The Hartree–Fock weight in pyracylene, from energy moments

Pyracylene, C₁₄H₈, has the SMILES C1=Cc2ccc3C=Cc4ccc1c2c34, whose order numbers its heavy atoms. It is held planar, with these (y, z) in Å and their images under y → −y and z → −z: C1 (0.68, 2.85), C3 (−1.18, 1.44), C4 (−2.37, 0.73), C13 (0, 0.68). Hydrogens lie on the outer bisectors, with C–H = 1.09 Å. Ĥ is the Coulomb Hamiltonian of 8 of its 14 valence π electrons (84 electrons in all are frozen) in 9 orbitals: π₄² π₅² π₆² π₇² of Hartree–Fock (RHF) in 6-31G, and the lowest 5 of the 7 virtual π combinations closest to the STO-3G space. Its rounded integrals define a finite-basis problem, not the continuum one. Energies are in mEh, with totals counted from E(RHF) = −534.571 Eh. The Fock levels are π₄ −367, π₅ −316 (21% each on C13 and C14), π₆ −312, π₇ −275, π₈ 90, π₉ 217 (19% each on C13 and C14), π₁₀ 234, π₁₁ 312 and π₁₂ 359. Percentages are uncertified weights of orbitals on atoms and, below, of vectors in excitations i → a of the RHF determinant (only the largest are listed).

ψ is the lowest of 1368 ¹Ag states (in D₂h), with energy E₀. Bound w = |⟨Φ|ψ⟩|², for the RHF determinant Φ, from its Lanczos coefficients a_k (diagonal) and b_k, which encode its energy moments, and a sharp floor under the second level. Bounds are rounded outwards. Widths are taken from the printed bounds; other table entries, intermediate steps and diagnostics use unrounded values.

As exceptions, (V/D)², the share of the variance and the share of the slack come from the printed numbers.

The second ¹Ag level (67% π₇² → π₈²), rounded down, is β = 213. A verified Cholesky factorization of Ĥ − β plus a rank-one term proves that only ψ lies below it (this step needs the whole matrix, and is not timed below). So w is Φ's whole weight below 213. These are the heaviest excitations in ψ, each with the norm V and mean energy D of its part of ĤΦ, and the first-order weight (V/D)² (all uncertified):
excitation | coupling V | energy D | (V/D)² | weight in ψ
π₅ π₆ → π₈ π₉ | 68 | 628 | 0.012 | 0.0093
π₄ π₇ → π₈ π₁₀ | 51 | 737 | 0.0048 | 0.0092
π₆ π₇ → π₈ π₁₁ | 56 | 679 | 0.0068 | 0.0077
π₆² → π₈² | 45 | 465 | 0.0094 | 0.0070
π₅² → π₉² | 59 | 645 | 0.0084 | 0.0069

Their V² make up 35% of the variance, b₁² = 214.30². With a₁ = 0, Cantelli's inequality gives w ≥ 213²/(213² + 214.30²) ≈ 0.496. Next, a₂ = 780.97, so the Ritz values are 390.485 ∓ √(390.485² + 214.30²) = −54.94 and 835.91. As E₀ is below the first, averaging (Ĥ − 835.91)² in Φ gives w ≤ (214.30² + 835.91²)/890.85² ≈ 0.939 (Gauss). For the other side, the pivots of the Lanczos matrix minus β start from d₁ = −213, with d₂ = 780.97 − 213 + 214.30²/213 = 783.6. Closing the chain with a* = β + b₂²/d₂ = 213 + 340.81²/783.6 = 361.2 makes β an eigenvalue, with the levels −77.4, 213 and 1006.6 (Gauss–Radau) and the lowest eigenvector (1, −0.3611, 0.2806). No spectrum with these moments has less weight below β (Chebyshev–Markov–Stieltjes), so w ≥ 1/(1 + 0.3611² + 0.2806²) ≈ 0.827.

Repeating this for 8 steps (13 ms to find a_k and b_k), the lowest levels also enclose E₀ (Lehmann, Ritz). The last column uses the uncertified w = 0.91156:
k | a_k | b_k | d_k | a* | E₀ ≥ | E₀ ≤ | w ≥ | w ≤ | width/(1 − w)
1 | 0 | 214 | −213 | −3 | −215.7 | 0 | 0.496 | 1 | 5.7
2 | 781 | 341 | 784 | 361 | −77.4 | −54.9 | 0.827 | 0.939 | 1.3
3 | 1276 | 561 | 914 | 558 | −65.0 | −60.8 | 0.893 | 0.921 | 0.32
4 | 1431 | 730 | 874 | 823 | −63.3 | −62.0 | 0.9055 | 0.9153 | 0.11
5 | 1809 | 757 | 985 | 795 | −62.76 | −62.43 | 0.9096 | 0.9129 | 0.037
6 | 1950 | 876 | 1154 | 877 | −62.616 | −62.523 | 0.9110 | 0.9122 | 0.014
7 | 1791 | 816 | 913 | 942 | −62.584 | −62.554 | 0.91141 | 0.91180 | 0.0044
8 | 1780 | 825 | 838 | 1025 | −62.5751 | −62.5656 | 0.91152 | 0.91167 | 0.0017

At k = 3, 66% of the slack is in the lower bound, whose spectrum puts 0.047 at 213. The true second level has 0.0025, and the heaviest excited levels have 0.0039 at 361 (52% π₆² → π₈²), 0.010 at 390 (24% π₄ π₇ → π₈ π₁₀) and 0.0040 at 524 (19% π₅ π₇ → π₈ π₁₀), uncertified. Lowering β to 75 or −7 would leave w ≥ 0.836 or 0.594. Knowing E₀ = −62.57 would give Eckart's w ≥ 213/275.57 ≈ 0.772, and Gordon's w ≤ 1/(1 + (62.57/214.30)²) ≈ 0.922, and then [0.897, 0.915] at k = 2, [0.9088, 0.9123] at k = 3 and [0.91082, 0.91177] at k = 4.